Lower bounds from smaller clusters, for K⁺ K⁺ K⁻ π⁻

Four point charges move in continuous three-dimensional space, with H = Σ pᵢ²/2mᵢ + Σᵢ<ⱼ qᵢqⱼ/rᵢⱼ and ħ = 1. Particles 1 to 4 are K⁺, K⁺, K⁻, π⁻, with charges +1, +1, −1, −1 and masses 4.672, 4.672, 4.672, 1.321 in muon masses, so that energies are in muonic hartree. Only Coulomb forces act, and nothing decays. E is the bottom of the spectrum, at zero total momentum, with identical particles symmetric in space. Labels such as 13 name groups of particles. Bound E by splitting H.

Bounds are rounded outwards (lower ones down, upper ones up), with each ν in the sums over pairs rounded down. Gaps, and percentages of them, come from the printed numbers.

If H is split into pieces, E is at least the sum of their ground energies. An attraction −g/r with kinetic energy νk²/2, where the momentum k is conjugate to the separation, has the ground energy −g²/(2ν). An isolated pair has ν = 1/mᵢ + 1/mⱼ:
attracting pairs | g | ν | energy alone
13, 23 | 1 | 1/4.672 + 1/4.672 | −1.168
14, 24 | 1 | 1/4.672 + 1/1.321 | −0.5149

Drop the repulsions (12, 34) and divide each particle's kinetic energy equally among its attractions. Rounded down, the pairs get ν₁₃ = ν₂₃ = 0.2140; ν₁₄ = ν₂₄ = 0.4855, so E ≥ −½[2 × 1/0.2140 + 2 × 1/0.4855] ≥ −6.7327. Better, particle 1 gives all to 13; 2 gives all to 23; 3 gives 0.5 to 13 and 0.5 to 23; 4 gives 0.5 to 14 and 0.5 to 24. Then ν₁₃ = ν₂₃ = 0.3210; ν₁₄ = ν₂₄ = 0.3785, and E ≥ −½[2 × 1/0.3210 + 2 × 1/0.3785] ≥ −5.7573.

At zero total momentum p₁ can be eliminated, and any combination Σcₙpₙ with cⱼ − cᵢ = 1 (and c₁ = 0) is conjugate to the separation of i and j. A semidefinite program picks
k₁₃ = 0.68p₂ + p₃ + 0.46p₄, ν₁₃ = 0.365
k₁₄ = 0.28p₂ + 0.19p₃ + p₄, ν₁₄ = 0.573
k₂₃ = −0.68p₂ + 0.32p₃ − 0.22p₄, ν₂₃ = 0.365
k₂₄ = −0.28p₂ − 0.09p₃ + 0.72p₄, ν₂₄ = 0.573
To three decimals, Σνk² is 0.427p₂² + 0.428p₃² + 0.965p₄² + 0.427p₂·p₃ + 0.427p₂·p₄ + 0.428p₃·p₄, and twice the kinetic energy is 0.428p₂² + 0.428p₃² + 0.971p₄² + 0.428p₂·p₃ + 0.428p₂·p₄ + 0.428p₃·p₄. Unrounded, the latter minus the former is positive semidefinite. So E ≥ −½[2 × 1/0.365 + 2 × 1/0.573] ≥ −4.4850.

A triple can also keep part of a repulsion. Each takes a positive part of the kinetic form, which fixes its three ν (rounded here, with their shares of the isolated values; the rest of each is spent in triples that lack that pair). Its energy is at least inf (hφ)/φ for its Hamiltonian h and any φ > 0 (Barta). Here log φ is a polynomial of 255 terms in compactified distances, and Bernstein expansions verify the infimum. With optimized shares:
134 (and likewise 234): potential −0.35/r₁₃ − 0.58/r₁₄ + 0.5/r₃₄, with ν₁₃ = 0.1632 (38%), ν₁₄ = 0.4009 (41%), ν₃₄ = 0.0999 (10%). Its pair 14 alone would have −0.4196, and the triple is above −0.42224.
123: potential −0.65/r₁₃ − 0.65/r₂₃ + 0.73/r₁₂, with ν₁₃ = 0.2612 (61%), ν₂₃ = 0.2612 (61%), ν₁₂ = 0.0719 (17%). Its pair 13 alone would have −0.8088, and the triple is above −0.82083.
124: potential −0.42/r₁₄ − 0.42/r₂₄ + 0.27/r₁₂, with ν₁₄ = 0.4767 (49%), ν₂₄ = 0.4767 (49%), ν₁₂ = 0.0058 (1.4%). Its pair 14 alone would have −0.1850, and the triple is above −0.29650.
So E ≥ −2 × 0.42224 − 0.82083 − 0.29650 ≥ −1.9619.

Alternatively, keep all six forces. At each distance R of its nuclei, a hydrogen molecule's electrons lie above the clamped curve W(R), which includes 1/R and is bounded below separately. Let −ε(s) be the resulting lower bound on the nuclear motion sk²/2 + W, so that ε(0) = 1.1746. Let 3 and 4 play the molecule's electrons, with an inverse mass of at least a = 0.214, and keep only the relative motion of 1 and 2, whose inverse masses, rounded down, add up to ν = 0.428. Scaling gives s = ν/a ≥ 2, and E ≥ −ε/a = −1.0118/0.214 ≥ −4.7281. Better, give a share θ of the whole potential to this molecule, with a = 0.214, and the rest to a second, of opposite charges, in which 1 and 2 play the electrons, with inverse mass b = 0.2097. What is left lets the nuclei vibrate with s = (0.428 − 2b)/a ≥ 0.04 and (0.971 − 2a)/b ≥ 2.5. So E ≥ −1.1181θ²/a − 1.0118(1 − θ)²/b, whose maximum, near θ = 0.480, is at least −2.5085. The value ε = 1.0118 isn't set by the well, but is all that is proved about W beyond R = 170.

From above, 200 correlated Gaussians give E ≤ −1.7449, in ball arithmetic. Relative to that energy:
pieces | E ≥ | gap | seconds
pairs, equal shares | −6.7327 | 286% | –
pairs, tuned shares | −5.7573 | 230% | –
pairs, mixed momenta | −4.4850 | 157% | 0.02
triples | −1.9619 | 12% | 60
one hydrogen molecule | −4.7281 | 171% | –
two hydrogen molecules | −2.5085 | 44% | –
Thus −1.9619 ≤ E ≤ −1.7449, from the row for triples. Triples close 92% of the gap that pairs leave.

The rest is uncertified. The triples' own trial energies add up to −1.9454, so up to about 7.6% of their gap comes from bounding them, and the rest from the splitting. With the repulsions dropped, the best triples would give about −4.35. In the Gaussian state the repulsion is 0.807 (12) and 0.670 (34), or 54% of the pairs' gap of 2.7401. Each triple's mean in that state exceeds its bound. The last column is the loss, relative to |E|, of the best splitting without that triple and its copies.
triple | mean | excess, over all copies | loss without it
134 (×2) | −0.36036 | 0.12376 | 47%
123 | −0.78447 | 0.03636 | 43%
124 | −0.23974 | 0.05676 | 12%

The relaxations' optimal ⟨1/r⟩, beside the Gaussian state's:
pairs | coupling | pairs' optimum | triples' optimum | Gaussians
12 | +1 | dropped | 0.65 | 0.807
13, 23 | −1 | 2.74 | 1.6 | 1.63
14, 24 | −1 | 1.75 | 0.91 | 0.854
34 | +1 | dropped | 0.51 | 0.670